Quantum free energy of a cubic–quartic well at T = 1/2

With ħ and Boltzmann's constant 1, H = p²/2 + V on the whole line, and V = (1/4)x⁴ − (1/2)x³ + (5/4)x². Bound F = −T ln Z, where Z = tr e^(−H/T).

Bounds are rounded outwards (lower ones down, upper ones up), and the gaps between them come from the printed numbers, unless stated otherwise.

Take a Gaussian state centred at 1/8 with variances 5/16 in x and 8/9 in p. By Wick, ⟨x⁴⟩ ≈ 0.3225, ⟨x³⟩ ≈ 0.11914 and ⟨x²⟩ ≈ 0.32813, so ⟨H⟩ ≈ 0.44444 + 0.08063 − 0.05957 + 0.41016 ≈ 0.8757. The variances' product is (n + ½)² = 5/18, and that Bose occupation n gives the entropy S = (n + 1)ln(n + 1) − n ln n ≈ 0.1251. Any state has ⟨H⟩ − TS ≥ F (Gibbs–Bogoliubov), so F ≤ 0.8132.

Oscillator states |n⟩ of frequency 5/3 about 1/6 have ⟨H⟩ ≈ 0.135000n² + 1.59333n + 0.829267, whose lowest values are 0.829, 2.558, 4.556, 6.824, 9.363. By Peierls's inequality their Boltzmann factors sum to at most Z, so all those with n ≤ 39 together give F ≤ 0.8135.

From below, V = (7/6)x² − (1/6)x − 1/36 + P with P = (1/4)(x² − x − 1/3)² ≥ 0. Dropping P lowers every level, and leaves a harmonic well with floor −17/504 at 1/14 and ω² = 7/3. The floor plus T ln(2 sinh(ω/2T)), about −0.033730 + 0.739629, gives F ≥ 0.7058.

Golden–Thompson, tr e^(A+B) ≤ tr e^A e^B, puts F above its classical value: Z ≤ √(T/2π) ∫e^(−V/T). The first factor is 0.2821, and interval arithmetic puts the integral at most 1.1038, so F ≥ 0.5833. Keeping ω²(x − 1/6)²/2 with the kinetic energy, for ω = 5/3, Mehler's kernel gives Z ≤ √(ω/(2π sinh(ω/T))) ∫exp((κ(x − 1/6)² − V)/T) with κ = ω²/2 − Tω tanh(ω/2T) ≈ 0.6130. The first factor is 0.13766, and with κ unrounded the integral is at most 1.4946, so F ≥ 0.7905.

Jensen's inequality for paths about their centroid (Feynman–Hibbs) smears V with variance 1/(12T) = 1/6 into (1/4)x⁴ − (1/2)x³ + (3/2)x² − (1/4)x + 11/48. The same formula then bounds Z from below, with an integral of at least 0.6731, so F ≤ 0.8307. Binding paths to their centroid with frequency ω = 5/3 (Feynman–Kleinert) cuts the variance to v = (T/ω²)(u coth u − 1) ≈ 0.1422, where u = ω/2T, and adds T ln(sinh u/u) − ω²v/2 ≈ 0.0157. The potential is then about 0.25x⁴ − 0.5x³ + 1.463x² − 0.2133x + 0.2086. Unrounded, it gives an integral of at least 0.70368, so F ≤ 0.8085.

Another split, picked for its gap in a larger basis, is V = 2x² − x − 1 + P with P = (1/4)(x² − x − 2)². Now keep P, and let Π project on the harmonic well's lowest states. The levels of ΠHΠ bound F from above. Replacing P by the smaller PΠ(ΠPΠ)⁻¹ΠP (Bazley–Fox) bounds it from below, and changes only finitely many harmonic levels, so the rest sum exactly. Gaps are relative to the estimated mean energy above V's minimum, Δ ≈ 0.881.
states | F ≥ | F ≤ | gap/Δ | time
2 | 0.803 | 0.826 | 2.6% | <0.01 s
4 | 0.8062 | 0.8076 | 0.16% | <0.01 s
6 | 0.806366 | 0.806401 | 0.0040% | <0.01 s
8 | 0.8063688 | 0.8063757 | 0.00078% | <0.01 s
12 | 0.8063693 | 0.8063695 | 2.3×10⁻⁵% | <0.01 s
With 8 states the first levels lie in [0.8232, 0.8233], [2.5223, 2.5225], [4.3893, 4.3897], [6.409, 6.413], [8.56, 8.59]. With the first split, 12 states would leave an unrounded gap of 3.0×10⁻⁵% of Δ.

These are the bounds on F over a range of temperatures, with each simple method's parameters chosen anew.
T | harmonic: F ≥ | classical: F ≥ | Mehler: F ≥ | 12 states | Gaussian: F ≤ | Peierls: F ≤ | Hibbs: F ≤ | Kleinert: F ≤
2 | −0.494 | −0.302 | −0.233 | [−0.224, −0.223] | −0.185 | −0.194 | −0.222 | −0.222
1 | 0.485 | 0.497 | 0.614 | [0.628, 0.629] | 0.643 | 0.641 | 0.633 | 0.630
1/2 | 0.705 | 0.583 | 0.790 | [0.806, 0.807] | 0.814 | 0.814 | 0.831 | 0.809
1/4 | 0.729 | 0.462 | 0.800 | [0.822, 0.823] | 0.828 | 0.828 | 0.955 | 0.827
1/8 | 0.730 | 0.317 | 0.787 | [0.823, 0.824] | 0.828 | 0.828 | 1.397 | 0.828